Beyond T2 with three-electron density matrices: silyldiazomethane (H₃SiCHNN) with N1–N2 at 1.4 Å, (6e, 6o)

The model geometry is C1, with these bond lengths in Å: N1–N2 1.13; C–N2 1.30; Si–C 1.86; C–H1 1.08; Si–H2 1.49; Si–H3 1.49; Si–H4 1.49. Angles: N1–N2–C 180°, N2–C–Si 121°, H1–C–Si 124°, H2–Si–C 113°, H3–Si–C 109°, H4–Si–C 108°. Dihedrals: N2–C–Si–H2 −95°, H3–Si–C–N2 25°, H4–Si–C–N2 145°, H1–C–Si–H2 84°. From there N1–N2 is set to 1.4 Å, the pieces moving rigidly. H is the Coulomb Hamiltonian of 6 electrons in the 6 natural orbitals of a singlet CASSCF/6-31G solution, with 16 inner orbitals kept full. This finite model is defined by its integrals in double precision, and its lower bounds say nothing about the continuum.

Orbitals (main atomic weights):
1: σ(N1–N2); N1 2p 45%, N2 2p 34%
2: π(N1–N2); N1 2p 73%, N2 2p 17%
3: π(N1–N2); N2 2p 54%, N1 2p 44%
4: π*(N1–N2); N1 2p 56%, N2 2p 40%
5: π*(N1–N2, C–N2); N2 2p 38%, C 2p 29%
6: σ*(N1–N2); N1 2p 51%, N2 2s 20%

The determinant Φ with occupations |222000⟩ lies at −437.6897 hartree. E is H's lowest singlet eigenvalue, in millihartree (mEh) from there, and −E will be called the correlation energy. How much of the gap that the two-electron conditions leave do the four three-electron conditions close, and which of them matter?

Energy bounds are rounded outwards (lower ones down, upper ones up). The gaps and percentages that follow come from the printed numbers, except the last sentence's shares, which are rounded to add up to 100%.

⟨H⟩ is linear in the one- and two-electron density matrices (the moments), so its minimum under conditions that every state obeys is a lower bound, here certified in interval arithmetic. The minimizing moments are called the optimum. With annihilators a, occupations n = a†a and their total N, ⟨B†B⟩ ≥ 0 for any linear combination B of monomials aa (D), a†a† (Q) or a†a (G). For aaa (T1) or a†aa (T2), the three-electron terms cancel in ⟨B†B + BB†⟩ ≥ 0. The moments are spin-invariant, and obey the sum rules ⟨X(N − 6)⟩ = ⟨XS_z⟩ = 0 for X = 1 or a†a.

Full CI (175 singlet functions) gives a state Ψ with the leading weights |222000⟩ 0.875, |220200⟩ 0.039, |211110⟩ 0.025, |202020⟩ 0.018, |121101⟩ 0.014, |112011⟩ 0.0096. Ψ proves E ≤ −177.4022 and is numerically exact, so a lower bound's gap to that is its own slack. With two-electron moments alone:
conditions | E ≥ | gap | gap over −E | seconds
DQG | −188.17 | 10.7678 | 6.1% | 0.1
DQG+T1 | −184.34 | 6.9378 | 3.9% | 0.3
DQG+T1+T2 | −179.141 | 1.7388 | 0.98% | 1.4

T1 and T2 each ask only that a sum of two squares be positive. With three-electron moments as further unknowns, each square can be held positive alone: ⟨B†B⟩ ≥ 0 for B of type aaa (D3) and a†a†a† (Q3), which add up to T1, and a†aa (E3) and a†a†a (F3), which add up to T2. The sum rules, now also with X = a†a†aa, tie the 20 electron triples to the 15 pairs. The unknowns grow from 372 to 3,067, and the new conditions are matrices of these sizes.
operators | size
D3, Q3, spin 1/2 | 70
D3, Q3, spin 3/2 | 20
E3, F3, spin 1/2 | 216
E3, F3, spin 3/2 | 90

Each line below adds some of them to DQG+T1+T2. An eigenvalue is the least value of a condition's mean square over B with coefficients of norm 1, and the last column has those below −10⁻⁵ of the conditions left out, at the optimum found. That optimum is uncertified. Its three-electron moments do not enter ⟨H⟩ and need not be unique, so one violated inequality can sometimes be mended at no cost, even where the whole condition cannot.
added | E ≥ | gap over −E | share of the DQG+T1+T2 gap closed | seconds | eigenvalues
D3 and Q3 | −179.141 | 0.98% | 0% | 17 | E3 −0.016, F3 −0.017
E3 | −177.673 | 0.15% | 84% | 21 | D3 −0.00005, Q3 −0.00020, F3 −0.00045
F3 | −177.671 | 0.15% | 85% | 22 | D3 −0.00022, Q3 −0.00003, E3 −0.00047
E3 and F3 | −177.5621 | 0.090% | 91% | 25 | D3 −0.00002, Q3 −0.00002
all four | −177.5611 | 0.090% | 91% | 26 | –

With D3 and Q3, the optimum violates F3, for example on orbitals 1 [σ(N1–N2)], 2, 3 [π(N1–N2)], 5 [π*(N1–N2, C–N2)] and 6 [σ*(N1–N2)]. Take B₁ = a†₂↑a†₃↑a₆↓ and B₂ = a†₁↑a†₃↑a₅↓.
rounded mean of | Ψ | optimum
B₁†B₁ = (1−n₂↑)(1−n₃↑)n₆↓ = n₆↓ − n₂↑n₆↓ − n₃↑n₆↓ + n₂↑n₃↑n₆↓ | 0.00153 | 0.00019
B₂†B₂ = (1−n₁↑)(1−n₃↑)n₅↓ | 0.00141 | 0.00014
B₁†B₂ = −(1−n₃↑)a†₁↑a†₆↓a₅↓a₂↑ | 0.00027 | 0.00052
In the last column the cross term's size exceeds the Cauchy–Schwarz limit √(0.00019×0.00014) = 0.00016. For B = B₁ − B₂, ⟨B†B⟩ = 0.00019 + 0.00014 − 2×0.00052 = −0.00071, against 0.00240 in Ψ. T2 lets this pass, because the optimum's ⟨BB†⟩ is about 1.8, which makes up for it. Imposing this 2×2 block alone gains next to nothing.

With F3, the optimum violates E3, for example on orbitals 1 [σ(N1–N2)], 2, 3 [π(N1–N2)], 4 [π*(N1–N2)], 5 [π*(N1–N2, C–N2)] and 6 [σ*(N1–N2)]. Take B₁ = a†₅↓a₄↑a₂↑, B₂ = a†₄↓a₄↑a₃↑, B₃ = a†₄↓a₆↑a₁↑ and B₄ = a†₄↓a₅↑a₂↑.
rounded mean of | Ψ | optimum
B₁†B₁ = n₂↑n₄↑(1−n₅↓) = n₂↑n₄↑ − n₂↑n₄↑n₅↓ | 0.047490 | 0.047271
B₂†B₂ = n₃↑n₄↑(1−n₄↓) | 0.003153 | 0.003259
B₃†B₃ = n₁↑(1−n₄↓)n₆↑ | 0.001332 | 0.001309
B₄†B₄ = n₂↑(1−n₄↓)n₅↑ | 0.000891 | 0.000815
B₁†B₂ = −n₄↑a†₂↑a†₄↓a₅↓a₃↑ | −0.009062 | −0.009057
B₁†B₃ = a†₂↑a†₄↑a₅↓a†₄↓a₆↑a₁↑ = a†₂↑a†₄↑a†₄↓a₆↑a₅↓a₁↑ | 0.000368 | 0.000390
B₁†B₄ = −n₂↑a†₄↑a†₄↓a₅↓a₅↑ | −0.002862 | −0.002643
B₂†B₃ = (1−n₄↓)a†₃↑a†₄↑a₆↑a₁↑ | 0.000665 | 0.000659
B₂†B₄ = (1−n₄↓)a†₃↑a†₄↑a₅↑a₂↑ | 0.000591 | 0.000564
B₃†B₄ = (1−n₄↓)a†₁↑a†₆↑a₅↑a₂↑ | −0.000791 | −0.000804
For B = B₁ + 9B₂ − 17B₃ − 20B₄, the last column gives ⟨B†B⟩ = 0.047271 + 81×0.003259 + 289×0.001309 + 400×0.000815 − 18×0.009057 − 34×0.000390 + 40×0.002643 − 306×0.000659 − 360×0.000564 − 680×0.000804 = −0.006429, against 0.028953 in Ψ. T2 lets this pass, because the optimum's ⟨BB†⟩ is about 0.21, which makes up for it. Imposing this 4×4 block alone gains next to nothing.

The optima can be compared with Ψ. In this selection, n with no arrow counts both spins, and S is an orbital's spin.
rounded mean of | Ψ | all four | DQG+T1+T2 | DQG
n₁ | 1.954 | 1.954 | 1.953 | 1.949
n₂ | 1.910 | 1.910 | 1.906 | 1.892
n₃ | 1.865 | 1.865 | 1.863 | 1.844
n₄ | 0.137 | 0.137 | 0.139 | 0.161
n₅ | 0.087 | 0.088 | 0.092 | 0.102
n₆ | 0.046 | 0.046 | 0.047 | 0.052
a†₄↑a†₄↓a₃↓a₃↑ | −0.200 | −0.200 | −0.200 | −0.221
a†₅↑a†₅↓a₂↓a₂↑ | −0.143 | −0.144 | −0.148 | −0.162
a†₆↑a†₆↓a₁↓a₁↑ | −0.087 | −0.087 | −0.089 | −0.100
S₃·S₄ | −0.022 | −0.022 | −0.021 | −0.019
S₂·S₅ | −0.021 | −0.021 | −0.020 | −0.018

So −177.5611 ≤ E ≤ −177.4022. The three-electron conditions divide the gap by about 1.7388/0.1589 = 11, for 19 times the run time. What is left is the sum of the certificate's squares in Ψ. In the one found, before rounding, F3 holds 51%, E3 holds 47% and the others 2%.